Moment hierarchy for a compass-type model on the checkerboard lattice, K = (1, 1)

Spins 1/2 with Pauli matrices σ = (X, Y, Z) sit on the infinite checkerboard lattice (a square lattice with both diagonals in every other square). Its 2D cell has two sites (A1, A2), and A2(−1,0) is A2 shifted by (−1,0) cells. Each cell's six bonds form two symmetry classes:
class 1, K₁ = 1: x-bonds A1–A2, A1–A2(−1,0), A1–A2(0,−1), A1–A2(−1,−1) (making a connected net)
class 2, K₂ = 1: y-bonds A1–A1(0,1), A2–A2(1,0) (making chains)
H = Σ K σᵞᵢσᵞⱼ counts each bond once. Here γ is the bond's own axis. Bound the ground-state energy per site, e.

Bounds and proved ranges are rounded outwards (lower ends down, upper ends up). Gaps and percentages come from the printed numbers.

Let k₁, k₂ be the means of ⟨σᵞσᵞ⟩ over each class. Then e = 2k₁ + k₂. Squares give a first bound. Products are symmetrized, so that anticommuting strings cancel, and a string outside H is bounded by ±1.
Call A1 site 0 and A2, A2(−1,0), A2(0,−1), A2(−1,−1), A1(0,1), A1(0,−1) sites 1 to 6, with T₁ = X₀X₁+X₀X₂+X₀X₃+X₀X₄ and T₂ = Y₀Y₅+Y₀Y₆. For V = 4.5 + T₁ + T₂,
  0 ≤ V² = 20.25 + 9T₁ + 9T₂ + T₁² + 2T₁T₂ + T₂².
On average T₁ = 4k₁, T₂ = 2k₂, T₁² ≤ 16, T₁T₂ = 0 and T₂² ≤ 4, so 36k₁ + 18k₂ ≥ −40.25.
Multiplying by 1/18 gives e ≥ −2.2362.

Any state bounds e from above. These repeat a unit along the given cell vectors, perhaps with commuting or disjoint gates on top, so that interval arithmetic can evaluate them on the infinite lattice.
optimized unit | repeated by | e ≤
two unentangled spins | (1,0) (0,1) | −2 + 10⁻⁶
two spins with 6 commuting gates exp(−iθSᶻSᶻ), one a bond, in local axes | (1,0) (0,1) | −2.0620
one 16-site cluster | (2,2) (2,−2) | −2.0393
one 16-site cluster joined by three 4-site gates | (2,2) (2,−2) | −2.0626

The matrix ⟨P†Q⟩ over any list of operators is positive semidefinite in every state. A ground state averaged over symmetries keeps its energy, so entries can be equated under translations and 8 point operations, and many vanish or coincide by spin symmetries and time reversal. Optimizing over the remaining entries, or moments, is a semidefinite program, whose dual certificate is verified in interval arithmetic. The list is centred on A1, with 1 included, and reach is the sum of an operator's sites' distances from the centre, in bonds. For example, with A1, A2, A1(0,1), A2(−1,0) as sites 0 to 3, the matrix's real part includes
P \ Q | X₀ | X₁ | X₃ | iZ₀Y₂
X₀ | 1 | k₁ | k₁ | k₂
X₁ | k₁ | 1 | ⟨X₁X₃⟩ | 0
X₃ | k₁ | ⟨X₁X₃⟩ | 1 | 0
iZ₀Y₂ | k₂ | 0 | 0 | 1

rung | operators added (how many) | moments | e ≥ | relative gap to −2.0626 | uncertified k₁, k₂ | seconds
1 | X, Y, Z to reach 1 (21); H's own bond strings to reach 1 (6) | 10 | −2.2361 | 8.4% | −0.89, −0.45 | <0.1
2 | X, Y, Z to reach 4 (237); H's own bond strings to reach 5 (86) | 222 | −2.2361 | 8.4% | −0.89, −0.45 | 0.2
3 | other Pauli strings on bonds to reach 3 (240) | 436 | −2.0755 | 0.63% | −0.96, −0.16 | 0.4
4 | products of spins two steps apart to reach 2 (225) | 865 | −2.0671 | 0.22% | −0.96, −0.14 | 1
5 | three-spin products to reach 2 (405) | 1343 | −2.0645 | 0.092% | −0.97, −0.13 | 2
6 | H's own bond strings to reach 6 (116); other Pauli strings on bonds to reach 4 (416); products of spins two steps apart to reach 4 (1143); three-spin products to reach 4 (1971) | 6817 | −2.0638 | 0.058% | −0.97, −0.13 | 95
Three-spin products live on connected triples.

Starting from rung 5's −2.0645, each group of operators is either dropped or extended by one shell, and the extensions' gains were used to choose rung 6:
operators | e ≥ if dropped | next reach (how many) | moments | e ≥ if extended
X, Y, Z | −2.0647 | 5 (357) | 1757 | −2.0644
H's own bond strings | −2.0651 | 6 (116) | 1512 | −2.0644
other Pauli strings on bonds | −2.0649 | 4 (416) | 1479 | −2.0644
products of spins two steps apart | −2.0648 | 3 (621) | 1881 | −2.0642
three-spin products | −2.0671 | 3 (945) | 1844 | −2.0641
Dropping three-spin products costs most, 0.0026 or 137% of that rung's gap. Adding other Pauli strings on bonds gained 0.1606 at first, but only 0.0004 of that is lost by dropping them now.

Rung 6 raises the −2.2362 worked out above to −2.0638, with a separate certificate that isn't printed. So −2.0638 ≤ e ≤ −2.0626. Diagonalizing 16 sites with periods (2,2) (2,−2) gives an uncertified −2.0648, which the lower bound rules out for the infinite lattice. Minimizing and maximizing a mean under rung 5 and e ≤ −2.0626 bounds it too.
symmetry-averaged mean | rung 6, uncertified | best trial state | proved range
k₁ | −0.967 | −0.968 | −0.977 to −0.952
k₂ | −0.130 | −0.126 | −0.157 to −0.109

At other values of K₂, rung 5 and a state with commuting gates, its repeating unit and angles chosen afresh for each row, give these bounds, beside the rung's uncertified means:
K₂ | e ≥ | e ≤ | relative gap | k₁ | k₂
0.25 | −2.0040 | −2.0039 | 0.0050% | −1.00 | −0.03
0.5 | −2.0158 | −2.0155 | 0.015% | −0.99 | −0.06
0.75 | −2.0358 | −2.0350 | 0.039% | −0.98 | −0.10
1.25 | −2.1027 | −2.0964 | 0.30% | −0.94 | −0.17
1.5 | −2.1521 | −2.1381 | 0.65% | −0.91 | −0.22
2 | −2.3024 | −2.2422 | 2.7% | −0.74 | −0.41